Bounds on LiH₅⁶⁺ (2 × 3 ladder, R = 1.5 bohr) carried over from other molecules

Two electrons move in the continuum around fixed nuclei: H(1), Li and H(2) are one row of a square grid of spacing R, and H(3), H(4) and H(5) lie beside them in that order, where R = 1.5. In atomic units Ĥ = h₁ + h₂ + 1/r₁₂, with h = −∇²/2 − 1/r_H(1) − 3/r_Li − 1/r_H(2) − 1/r_H(3) − 1/r_H(4) − 1/r_H(5). Energies omit the nuclear repulsion, 4·1/1.5 + 3·3/1.5 + 2·1/2.121 + 2·3/2.121 + 2·1/3 + 2·1/3.354 ≈ 13.701. The point group is C2v, with H(1) at (0, −1.50, −0.56), Li at (0, 0, −0.56), H(3) at (0, −1.50, 0.94) and H(4) at (0, 0, 0.94) and the others placed by symmetry. How well do certified results for other charges and sizes bound the energy E of its lowest singlet and triplet, with no new integral?

Bounds are rounded outwards (lower ones down, upper ones up), with L/κ and its weighted sum rounded down and the cost of missing charge up. Percentages come from the printed numbers.

Let another molecule have the certified lower bound L, and fit on some of these centres when enlarged κ times. Scaling gives κT − ΣZ/r + 1/r₁₂ ≥ L/κ with its charges Z, where T is the kinetic energy. Averaging over equivalent placings shares those charges out. From a library of solved molecules of comparable charge and size, a linear program picks some, with weights w that use no more repulsion than Ĥ has (Σw ≤ 1), and leave a share t = 1 − Σwκ ≥ 0 of T. If charges totalling z are missing once w is rounded down, they and tT are bounded like a hydrogenic atom, which costs z²/t for singlets and 5z²/(8t) for triplets. Then E is at least Σ wL/κ less that cost. Each row names a molecule, its charges and the centres that it is put on, and κ is the first two centres' distance here over that in the molecule (rounded up if irrational).

singlets of diatomics | L | κ | Z at H(1) | Z at Li | Z at H(3) | Z at H(4) | L/κ | w
Li₂⁴⁺ (3, 3) on H(1), Li | −11.539 | 1.5/2 = 0.75 | 1.5 | 3 | 0 | 0 | −15.386 | 0.11
Li₂⁴⁺ (3, 3) on Li, H(4) | −11.539 | 1.5/2 = 0.75 | 0 | 3 | 0 | 3 | −15.386 | 0.222
Li₂⁴⁺ (3, 3) on H(1), H(4) | −10.670 | 2.12132/3 ≈ 0.70711 | 1.5 | 0 | 0 | 3 | −15.090 | 0.11
Li₂⁴⁺ (3, 3) on Li, H(3) | −10.670 | 2.12132/3 ≈ 0.70711 | 0 | 3 | 1.5 | 0 | −15.090 | 0.177
B₂⁸⁺ (5, 5) on H(1), H(2) | −29.508 | 3/2 = 1.5 | 5 | 0 | 0 | 0 | −19.672 | 0.133
C₂¹⁰⁺ (6, 6) on Li, H(3) | −43.354 | 2.12132/1.5 ≈ 1.41422 | 0 | 6 | 3 | 0 | −30.656 | 0.244
weighted sum |  | 0.99651025 | 0.995 | 2.991 | 0.9975 | 0.996 | −19.5355 | 0.996

With z = 2·0.005 + 0.009 + 2·0.0025 + 0.004 and t = 0.00348975, E ≥ −19.5355 − 0.2247 = −19.7602.

singlets of up to four centres | L | κ | Z at H(1) | Z at Li | Z at H(3) | Z at H(4) | L/κ | w
LiHe₂⁵⁺ (2, 3, 2) on H(3), Li, H(5) | −11.355 | 2.12132/2 ≈ 1.06067 | 0 | 3 | 2 | 0 | −10.706 | 0.434
LiHe₂⁵⁺ (3, 2, 2) on Li, H(4), H(3) | −10.801 | 1.5/2 = 0.75 | 0 | 3 | 1 | 2 | −14.402 | 0.098
Li₃⁷⁺ (3, 3, 3) on H(1), Li, H(4) | −16.408 | 1.5/1.5 = 1 | 1.5 | 3 | 0 | 3 | −16.408 | 0.201
Be₃¹⁰⁺ (4, 4, 4) on H(1), Li, H(4) | −27.909 | 1.5/1.25 = 1.2 | 2 | 4 | 0 | 4 | −23.258 | 0.032
Li₃⁷⁺ (3, 3, 3) on H(1), Li, H(2) | −15.872 | 1.5/1.5 = 1 | 3 | 3 | 0 | 0 | −15.872 | 0.199
He₄⁶⁺ (2, 2, 2, 2) on H(1), Li, H(4), H(3) | −9.692 | 1.5/2 = 0.75 | 1 | 2 | 1 | 2 | −12.923 | 0.032
weighted sum |  | 0.99623078 | 0.9945 | 2.988 | 0.998 | 0.991 | −13.6722 | 0.996

With z = 2·0.0055 + 0.012 + 2·0.002 + 0.009 and t = 0.00376922, E ≥ −13.6722 − 0.3439 = −14.0161.

singlets of up to six centres | L | κ | Z at H(1) | Z at Li | Z at H(3) | Z at H(4) | L/κ | w
LiHe₂⁵⁺ (3, 2, 2) on Li, H(4), H(3) | −10.801 | 1.5/2 = 0.75 | 0 | 3 | 1 | 2 | −14.402 | 0.008
HeH₅⁵⁺ (1, 2, 1, 1, 1, 1) on H(1), Li, H(2), H(3), H(4), H(5) | −7.448 | 1.5/2 = 0.75 | 1 | 2 | 1 | 1 | −9.931 | 0.593
Be₃¹⁰⁺ (4, 4, 4) on H(1), Li, H(2) | −27.140 | 1.5/1.25 = 1.2 | 4 | 4 | 0 | 0 | −22.617 | 0.101
BeLi⁵⁺ (4, 3) on Li, H(4) | −18.705 | 1.5/1.25 = 1.2 | 0 | 4 | 0 | 3 | −15.588 | 0.096
NC¹¹⁺ (7, 6) on Li, H(3) | −56.939 | 2.12132/1 ≈ 2.12133 | 0 | 7 | 3 | 0 | −26.842 | 0.098
LiH₃⁴⁺ (1, 1, 1, 3) on H(4), H(3), H(5), Li | −10.567 | 1.5/1.5 = 1 | 0 | 3 | 1 | 1 | −10.567 | 0.101
weighted sum |  | 0.99604034 | 0.997 | 2.987 | 0.996 | 0.998 | −13.4829 | 0.997

With z = 2·0.003 + 0.013 + 2·0.004 + 0.002 and t = 0.00395966, E ≥ −13.4829 − 0.2124 = −13.6953. From above, the library's best singlet trial function for this shape, that of HeH₅⁵⁺ (1, 2, 1, 1, 1, 1) on H(1), Li, H(2), H(3), H(4), H(5), with κ = 0.75, has T ≤ 2.760, 1/r₁₂ ≤ 0.866 and Σ1/r ≥ 1.007 at H(1)/H(2), 3.160 at Li, 0.775 at H(3)/H(5) and 1.186 at H(4), so E ≤ 2.760/0.75² + (0.866 − 2·1.007 − 3·3.160 − 2·0.775 − 1.186)/0.75 ≤ −12.912.

triplets of diatomics | L | κ | Z at H(1) | Z at Li | Z at H(3) | Z at H(4) | L/κ | w
Li₂⁴⁺ (3, 3) on H(1), Li | −11.508 | 1.5/2 = 0.75 | 1.5 | 3 | 0 | 0 | −15.344 | 0.024
Li₂⁴⁺ (3, 3) on Li, H(4) | −11.508 | 1.5/2 = 0.75 | 0 | 3 | 0 | 3 | −15.344 | 0.037
BeLi⁵⁺ (4, 3) on Li, H(3) | −14.909 | 2.12132/2.5 ≈ 0.84853 | 0 | 4 | 1.5 | 0 | −17.571 | 0.666
B₂⁸⁺ (5, 5) on Li, H(4) | −32.235 | 1.5/1.25 = 1.2 | 0 | 5 | 0 | 5 | −26.863 | 0.029
B₂⁸⁺ (5, 5) on H(1), H(2) | −29.508 | 3/2 = 1.5 | 5 | 0 | 0 | 0 | −19.672 | 0.118
C₂¹⁰⁺ (6, 6) on H(1), H(4) | −43.352 | 2.12132/1.5 ≈ 1.41422 | 3 | 0 | 0 | 6 | −30.655 | 0.123
weighted sum |  | 0.99662004 | 0.995 | 2.992 | 0.999 | 0.994 | −19.5092 | 0.997

With z = 2·0.005 + 0.008 + 2·0.001 + 0.006 and t = 0.00337996, E ≥ −19.5092 − 0.1251 = −19.6343.

triplets of up to four centres | L | κ | Z at H(1) | Z at Li | Z at H(3) | Z at H(4) | L/κ | w
LiHe₂⁵⁺ (2, 3, 2) on H(3), Li, H(5) | −10.279 | 2.12132/2 ≈ 1.06067 | 0 | 3 | 2 | 0 | −9.692 | 0.095
BHe₂⁷⁺ (2, 5, 2) on H(3), Li, H(5) | −21.176 | 2.12132/1.5 ≈ 1.41422 | 0 | 5 | 2 | 0 | −14.974 | 0.202
LiHe₂⁵⁺ (2, 3, 2) on H(1), Li, H(2) | −10.056 | 1.5/2 = 0.75 | 2 | 3 | 0 | 0 | −13.408 | 0.106
He₄⁶⁺ (2, 2, 2, 2) on H(1), Li, H(4), H(3) | −9.382 | 1.5/2 = 0.75 | 1 | 2 | 1 | 2 | −12.510 | 0.404
LiHe₂H⁶⁺ (3, 2, 2, 1) on Li, H(1), H(2), H(4) | −13.563 | 1.5/1.25 = 1.2 | 2 | 3 | 0 | 1 | −11.303 | 0.191
weighted sum |  | 0.99813609 | 0.998 | 2.994 | 0.998 | 0.999 | −12.5797 | 0.998

With z = 2·0.002 + 0.006 + 2·0.002 + 0.001 and t = 0.00186391, E ≥ −12.5797 − 0.0755 = −12.6552.

triplets of up to six centres | L | κ | Z at H(1) | Z at Li | Z at H(3) | Z at H(4) | L/κ | w
HeH₅⁵⁺ (1, 2, 1, 1, 1, 1) on H(1), Li, H(2), H(3), H(4), H(5) | −6.861 | 1.5/2 = 0.75 | 1 | 2 | 1 | 1 | −9.148 | 1
weighted sum |  | 0.75 | 1 | 2 | 1 | 1 | −9.1480 | 1

With z = 1 and t = 0.25, E ≥ −9.1480 − 2.5000 = −11.6480. From above, the library's best triplet trial function for this shape, that of HeH₅⁵⁺ (1, 2, 1, 1, 1, 1) on H(1), Li, H(2), H(3), H(4), H(5), with κ = 0.75, has T ≤ 2.951, 1/r₁₂ ≤ 0.469 and Σ1/r ≥ 0.890 at H(1)/H(2), 2.550 at Li, 0.926 at H(3)/H(5) and 1.544 at H(4), so E ≤ 2.951/0.75² + (0.469 − 2·0.890 − 3·2.550 − 2·0.926 − 1.544)/0.75 ≤ −11.229.

Solving this system directly shows the losses. In brackets is each bound's distance from the direct upper bound, relative to the ionization energy (the ion's ground energy, from a separate trial function, less this level's upper bound: −7.462 + 13.227 = 5.765 for ¹A₁, −7.462 + 11.335 = 3.873 for ³A₁):

spin | direct enclosure | direct, without electron repulsion | carried lower bounds | carried upper bound
singlet | [−13.228077, −13.227896] | −14.944 (30%) | −19.7602 (113%), −14.0161 (14%), −13.6953 (8.1%) | −12.912 (5.5%)
triplet | [−11.33837, −11.33562] | −12.030 (18%) | −19.6343 (214%), −12.6552 (34%), −11.6480 (8.1%) | −11.229 (2.8%)

The carried bounds alone put the triplet at least 1.2640 above the singlet.